Concavity between exact solutions for a cosh-type well on the line

(a) A particle on the line has H = −d²/dx² + V with V = 4 cosh⁴x − 20 cosh²x (ħ²/2m = 1). E₀ is its lowest energy. Enclose E₀ using nearby potentials whose lowest states are known in closed form.
(b) As in (a), with V = 9 cosh⁴x − 33 cosh²x.

Bounds, including those on roots, are rounded outwards (lower ones down, upper ones up). Gaps and percentages come from the rounded numbers as printed.

(a) The ground state has no node, so work among even states. Put y = sech²x ∈ (0, 1], so that y′ = −2y tanh x, tanh²x = 1 − y and V = 4/y² − 20/y.

Let λ be the coefficient of 1/y in V, here −20. The lowest level E(λ) is a minimum of linear functions, so it is concave. With φ = e^(−cosh²x),
  Hφ = [(λ + 8)/y − 2]φ
  H((1/y)φ) = [(λ + 16)/y² − 14/y + 2]φ
  H((1/y²)φ) = [(λ + 24)/y³ − 34/y² + 12/y]φ
  H((1/y³)φ) = [(λ + 32)/y⁴ − 62/y³ + 30/y²]φ
At λ = −8N − 8, H keeps polynomials of degree N in 1/y, times φ. The N + 1 eigenfunctions so found have at most N nodes in x > 0, so they are the lowest.

N = 0, λ = −8: E = −2.

N = 1, λ = −16: the matrix [[−2, 2], [−8, −14]] has the characteristic polynomial E² + 16E + 44, with lowest root −8 − 2√5, between −12.4722 and −12.4721.

N = 2, λ = −24: the matrix [[−2, 2, 0], [−16, −14, 12], [0, −8, −34]] has the characteristic polynomial (E + 18)(E² + 32E + 124), with lowest root −16 − 2√33, between −27.4892 and −27.4891.

N = 3, λ = −32: the matrix [[−2, 2, 0, 0], [−24, −14, 12, 0], [0, −16, −34, 30], [0, 0, −8, −62]] has the characteristic polynomial E⁴ + 112E³ + 4152E² + 57152E + 202256, with lowest root between −51.2061 and −51.206.

The chord from N = 1 to 2 lies under the curve, so E₀ ≥ (1/2)(−12.4722) + (1/2)(−27.4892) ≥ −19.9807. The chord from N = 3 to 2, continued, lies over it: E₀ ≤ (3/2)(−27.4891) − (1/2)(−51.2061) ≤ −15.6306. The chord from N = 0 to 1, continued, lies over it: E₀ ≤ (3/2)(−12.4721) − (1/2)(−2) ≤ −17.7081.

A rough trial state does no better. Take ψ = (1 − 2y/3)φ with φ = sech⁴x, so that ψ′/φ = (4y − 4) tanh x. Averaging over the normalized φ², ⟨yⁿ⁺¹⟩/⟨yⁿ⟩ = 2(n + 4)/(2n + 9), so ⟨1/y²⟩ = 35/24, ⟨1/y⟩ = 7/6, ⟨y⟩ = 8/9, ⟨y²⟩ = 80/99 and ⟨y³⟩ = 320/429. Then
  norm = ⟨1 − 4y/3 + 4y²/9⟩ = 1 − 32/27 + 320/891 = 155/891
  kinetic = ⟨16 − 48y + 48y² − 16y³⟩ = 16 − 128/3 + 1280/33 − 5120/429 = 80/429
  potential = ⟨4/y² − 76/(3y) + 256/9 − 80y/9⟩ = 35/6 − 266/9 + 256/9 − 640/81 = −515/162
and E₀ ≤ (80/429 − 515/162)/(155/891) = −13865/806 < −17.2022.

So −19.9807 ≤ E₀ ≤ −17.7081, a gap of 38% of the zero-point energy (6.00). Numerically (uncertified) E₀ ≈ −19.00000. On the same scale the lower bound misses it by 16%, and the upper bounds −15.6306, −17.7081 and −17.2022 by 56%, 22% and 30%.

(b) Put y = sech²x ∈ (0, 1], so that y′ = −2y tanh x, tanh²x = 1 − y and V = 9/y² − 33/y.

Let λ be the coefficient of 1/y in V, here −33. With φ = e^(−(3/2)cosh²x),
  Hφ = [(λ + 15)/y − 3]φ
  H((1/y)φ) = [(λ + 27)/y² − 19/y + 2]φ
  H((1/y²)φ) = [(λ + 39)/y³ − 43/y² + 12/y]φ
  H((1/y³)φ) = [(λ + 51)/y⁴ − 75/y³ + 30/y²]φ
At λ = −12N − 15, H keeps polynomials of degree N in 1/y, times φ.

N = 0, λ = −15: E = −3.

N = 1, λ = −27: the matrix [[−3, 2], [−12, −19]] has the characteristic polynomial E² + 22E + 81, with lowest root −11 − 2√10, between −17.3246 and −17.3245.

N = 2, λ = −39: the matrix [[−3, 2, 0], [−24, −19, 12], [0, −12, −43]] has the characteristic polynomial E³ + 65E² + 1195E + 4947, with lowest root between −34.578 and −34.5779.

N = 3, λ = −51: the matrix [[−3, 2, 0, 0], [−36, −19, 12, 0], [0, −24, −43, 30], [0, 0, −12, −75]] has the characteristic polynomial E⁴ + 140E³ + 6598E² + 116556E + 527265, with lowest root between −59.7466 and −59.7465.

The chord from N = 1 to 2 lies under the curve, so E₀ ≥ (1/2)(−17.3246) + (1/2)(−34.578) ≥ −25.9513. The chord from N = 3 to 2, continued, lies over it: E₀ ≤ (3/2)(−34.5779) − (1/2)(−59.7466) ≤ −21.9935. The chord from N = 0 to 1, continued, lies over it: E₀ ≤ (3/2)(−17.3245) − (1/2)(−3) ≤ −24.4867.

A trial state does better. Take ψ = (1 − 3y/4)φ with φ = sech⁵x, so that ψ′/φ = (21y/4 − 5) tanh x. Averaging over the normalized φ², ⟨yⁿ⁺¹⟩/⟨yⁿ⟩ = 2(n + 5)/(2n + 11), so ⟨1/y²⟩ = 21/16, ⟨1/y⟩ = 9/8, ⟨y⟩ = 10/11, ⟨y²⟩ = 120/143 and ⟨y³⟩ = 112/143. Then
  norm = ⟨1 − 3y/2 + 9y²/16⟩ = 1 − 15/11 + 135/286 = 31/286
  kinetic = ⟨25 − 155y/2 + 1281y²/16 − 441y³/16⟩ = 25 − 775/11 + 19215/286 − 3087/143 = 41/286
  potential = ⟨9/y² − 93/(2y) + 873/16 − 297y/16⟩ = 189/16 − 837/16 + 873/16 − 135/8 = −45/16
and E₀ ≤ (41/286 − 45/16)/(31/286) = −197/8 = −24.625.

So −25.9513 ≤ E₀ ≤ −24.6250, a gap of 27% of the zero-point energy (4.96). Numerically (uncertified) E₀ ≈ −25.29150. On the same scale the lower bound misses it by 13%, and the upper bounds −21.9935, −24.4867 and −24.6250 by 66%, 16% and 13%.